Sum-rule bounds on the polarizability of HGeCl

HGeCl lies in the yz plane, with z pointing from Ge to Cl and H on the +y side. It has Ge–H = 1.61 Å, Ge–Cl = 2.21 Å and ∠HGeCl = 95°. Ĥ is the Coulomb Hamiltonian of 8 electrons (42 more are frozen) in 8 orbitals: 17a′² 6a″² 18a′² 19a′² of Hartree–Fock (RHF) in aug-cc-pVDZ, and the 4 virtual combinations spanning their coupled response to an electric field along z. Its rounded integrals define a finite-basis problem, not the continuum one. Energies are in Eh, with totals counted from E(RHF) = −2535.441 Eh. The Fock levels are 17a′ −0.497 (58% on Cl), 6a″ −0.461 (95% on Cl), 18a′ −0.459 (83% on Cl), 19a′ −0.356 (62% on Ge), v₁ 0.096, v₂ 0.107, v₃ 0.249 and v₄ 0.338. Percentages are uncertified weights of orbitals on atoms and, below, of vectors in excitations i → a of the RHF determinant (only the largest are listed).

ψ is the lowest of 924 ¹A′ states (in Cs). An excited state n, at ω above it, has strength s = |⟨n|Z|ψ⟩|², where Z sums the electrons' coordinates. Bound α_zz = 2Σs/ω in atomic units, from the sums m_k = Σsωᵏ, which are expectation values in ψ, and a sharp floor under ω. Bounds are rounded outwards. Widths are taken from the printed bounds; other table entries, intermediate steps and diagnostics use unrounded values.

Z takes ψ into 923 excited ¹A′ states, as 20% 19a′ → v₂, 19% 17a′ → v₂ and 17% 18a′ → v₂. The lowest (94% 19a′ → v₂) has ω ≥ Δ = 0.246. Both ψ and Δ come from an untimed diagonalization, and are then verified. The sums are m₀ = 10.7492, m₁ = 4.30857, m₂ = 1.80661 and m₃ = 0.804345. Putting every ω at Δ gives Unsöld's α_zz ≤ 2m₀/Δ = 21.498/0.246 ≈ 87.4. The mean is a₁ = m₁/m₀ = 0.40083, so by convexity α_zz ≥ 21.498/0.40083 ≈ 53.6. With the variance b₁² = m₂/m₀ − a₁² ≈ 0.00741, the worst case is a 2×2 matrix with elements a₁, b₁ and a* that has one level at Δ. That needs a* = 0.246 + 0.00741/(0.40083 − 0.246) ≈ 0.294, so α_zz ≤ 21.498/(0.40083 − 0.00741/0.2938) ≈ 57.3. From m₃ the true element is a₂ ≈ 0.6065, and 21.498/(0.40083 − 0.00741/0.6065) ≈ 55.3 is a lower bound again. In general the sums through m_2k fix k Lanczos steps, and α_zz = 2m₀/(a₁ − b₁²/(a₂ − b₂²/…)). As the derivatives of 1/ω alternate in sign, this is too low when cut off after a_k (Gauss), and too high when closed by the a* that puts a pole at Δ (Radau):
k | a_k | b_k | a* | α_zz ≥ | ≤ | width/middle
1 | 0.4008 | 0.08606 | 0.2938 | 53.6 | 57.3 | 6.7%
2 | 0.6065 | 0.3680 | 0.6790 | 55.32 | 56.19 | 1.6%
3 | 1.055 | 0.4584 | 0.8042 | 55.79 | 56.01 | 0.39%
4 | 1.291 | 0.6251 | 1.049 | 55.906 | 55.972 | 0.12%
5 | 1.629 | 0.8127 | 1.384 | 55.941 | 55.963 | 0.039%
6 | 2.094 | 0.9624 | 1.552 | 55.9532 | 55.9605 | 0.013%

The 6 steps take 5 ms. At k = 2, Gauss puts the rounded strengths 9.50 at 0.370 and 1.25 at 0.638, and Radau 1.64 at 0.246, 9.02 at 0.422 and 0.10 at 1.018. The uncertified spectrum's main lines are 1.04 at 0.246 (94% 19a′ → v₂), 0.796 at 0.326 (52% 18a′ → v₂) and 6.32 at 0.398 (58% 19a′ → v₃). Radau's pole at Δ gives 24% of its bound, and the real level 15% of α_zz. The upper side has 26% of the unrounded slack. The oscillator strengths sum to 2m₁ = 8.62, against 8 active electrons, and Kirkwood's continuum formula 4m₀²/8 = 57.77 is no lower bound here: it exceeds the upper one.

For comparison, coupled Hartree–Fock with all electrons and all of aug-cc-pVDZ gives α_zz = 58.3 (uncertified). At a frequency ν < 0.246, 2/ω becomes 1/(ω − ν) + 1/(ω + ν). At k = 6, the ν² coefficient of α_zz lies in [435.9, 437.8], and α_zz(ν) in:
ν | k = 1 | k = 2 | k = 6
0.074 | [55.5, 60.4] | [57.5, 58.9] | [58.474, 58.496]
0.15 | [62.3, 74.1] | [65.6, 70.3] | [68.65, 68.87]
0.22 | [76.7, 151.3] | [84.0, 125.3] | [103.2, 111.9]

Changing Ge–H from 1.61 Å, with new orbitals:
Ge–H | Δ | m₀ | a₁ | b₁ | α_zz at k = 1 | at k = 6
1.40 Å | 0.246 | 10.59 | 0.4001 | 0.102 | [52.9, 57.8] | [56.2811, 56.2906]
1.90 Å | 0.238 | 10.96 | 0.3974 | 0.0691 | [55.1, 57.8] | [56.4227, 56.4285]
2.20 Å | 0.224 | 11.17 | 0.3921 | 0.0661 | [56.9, 59.7] | [57.9420, 57.9468]
2.60 Å | 0.198 | 11.45 | 0.3849 | 0.0755 | [59.5, 63.7] | [60.9895, 60.9948]

So α_zz is lower at 1.61 Å than at any other value shown.